Is there a gap in a qutrit chain with the moves 02 ↔ 12 and 21 ↔ 22?

Each site of an infinite chain has the states |0⟩, |1⟩, |2⟩, and H = Σhᵢ, where hᵢ acts on 2 consecutive sites as P₁ + P₂ + 2P₃, with orthogonal projectors on
P₁: |02⟩ − |12⟩
P₂: 3|21⟩ − |22⟩
P₃: the span of |00⟩, |20⟩
Bound Δ, the infimum of the positive spectrum over all finite defects and domain walls between zero-energy states.

All bounds are rounded outwards (lower ones down, upper ones up). The percentage width comes from the printed bounds, as does the percentage after “at least”, which is rounded down.

Up to period 3, the repeating patterns on which no term acts are 1, 01 and 011.

Upper bounds. H maps a finite defect in such patterns only to other shapes and positions of it, and any positive level among these is at least Δ. A search of hundreds of defects for low levels gave these examples:
- …111 20 111… and …111 020 111… form a closed class, which stays in place. On it 2H = [[5,−1], [−1,5]]. Here the lowest level is 2.
- …111 210 111…, …111 220 111…, …111 0210 111… and …111 0220 111… form a closed class, which stays in place. On it 10H = [[14,−3,−5,0], [−3,26,0,−5], [−5,0,14,−3], [0,−5,−3,26]]. Here the lowest level is (15 − 3√5)/10 ≤ 0.8292.
- …111 20210 111… belongs to a closed class of 24 shapes, which stays in place. Here the lowest level is at most 0.5446.
- …111 2 111… reaches more than 1000 shapes. Keeping 3, 10, 40, 200, 1000 of them, always adding the narrowest neighbour (widths up to 2, 4, 5, 7, 9), and minimizing ⟨H²⟩/⟨H⟩, which ignores zero modes, gives Δ ≤ 0.958, 0.577, 0.527, 0.494, 0.488.

On 3 sites, h₁+h₂ splits the strings on which it acts into connected classes:
000 (and 1 more with this spectrum): 4
001 (and 2 more with this spectrum): 2
002 012: [[5,−1], [−1,1]]/2, characteristic polynomial x² − 3x + 1, eigenvalues (3 − √5)/2, (3 + √5)/2
020 120: [[5,−1], [−1,5]]/2, eigenvalues 2, 3
021 022 121 122: [[14,−3,−5,0], [−3,6,0,−5], [−5,0,14,−3], [0,−5,−3,6]]/10, eigenvalues 0, 1 (×2), 2
102 112: [[1,−1], [−1,1]]/2, eigenvalues 0, 1
202 211 212 221 222: [[25,0,−5,0,0], [0,9,0,−3,0], [−5,0,14,0,−3], [0,−3,0,10,−3], [0,0,−3,−3,2]]/10, characteristic polynomial 2000x⁵ − 12000x⁴ + 24900x³ − 21600x² + 6781x − 162, eigenvalues 0.0260, 0.696, 1.23, 1.35, …
210 220: [[9,−3], [−3,21]]/10, characteristic polynomial 5x² − 15x + 9, eigenvalues (15 − 3√5)/10, (15 + 3√5)/10

Lower bounds. Let εₘ be the least nonzero level of m consecutive terms with open ends. Terms more than 1 apart commute, so their products are ≥ 0, and ‖h‖ ≤ 2. Squaring the block and adding its translates, as Knabe did, then gives Δ ≥ (mεₘ − 2)/(m − 1), which no length below makes positive. More flexibly, a semidefinite program makes Σᵢⱼhᵢhⱼ/(m − |i − j|) − γΣhᵢ/m + Y⊗1 − 1⊗Y ≥ 0 on the block, where Y acts on the excited states of m − 1 terms, within each class of strings that they connect. Over all translates Y cancels and only distant products are missing, so H² ≥ γH and Δ ≥ γ.
m | largest matrix | εₘ ≥ | in the class of | unknowns in Y | γ | seconds
2 | 5 | 0.0259 | 202 | 4 | fails (≈ −0.097) | 0.03
3 | 12 | 0.0259 | 0202 | 36 | 0.111 | 0.2
4 | 29 | 0.0259 | 10202 | 215 | 0.164 | 0.5
5 | 70 | 0.0259 | 010202 | 1212 | 0.218 | 2
6 | 169 | 0.0259 | 0110202 | 6944 | 0.271 | 81

What mattered at m = 5. Each version of that inequality is limited by a worst block state (uncertified), whose products at distance 0, 1, … add up to about the best γ, in units of its energy. With Y = 0 it has ≈0, ≈0, ≈0, 43, 57% of its energy on successive terms (averaged over degenerate states), whereas Y forces equal shares.
version | % of its energy in the leading parts of h | products by distance | γ
Y = 0 | P₁: 57, P₂: 26, P₃: 17 | 1.174, −1.431, ≈0, ≈0, ≈0 | none
no products beyond distance 1 | P₁: 56, P₂: 26, P₃: 18 | 1.1770, −1.1441 | 0.0328
full | P₁: 58, P₂: 24, P₃: 18 | 1.181, −1.119, 0.071, 0.056, 0.030 | 0.218

So 0.271 ≤ Δ ≤ 0.488, a width of 44% of the upper bound. The level ε₆ ≤ 0.0260, with ≈0, ≈0, ≈0, ≈0, 43, 57% of its energy on successive terms (averaged over its degenerate states), lies at least 90% below Δ: the ends put it inside the bulk gap.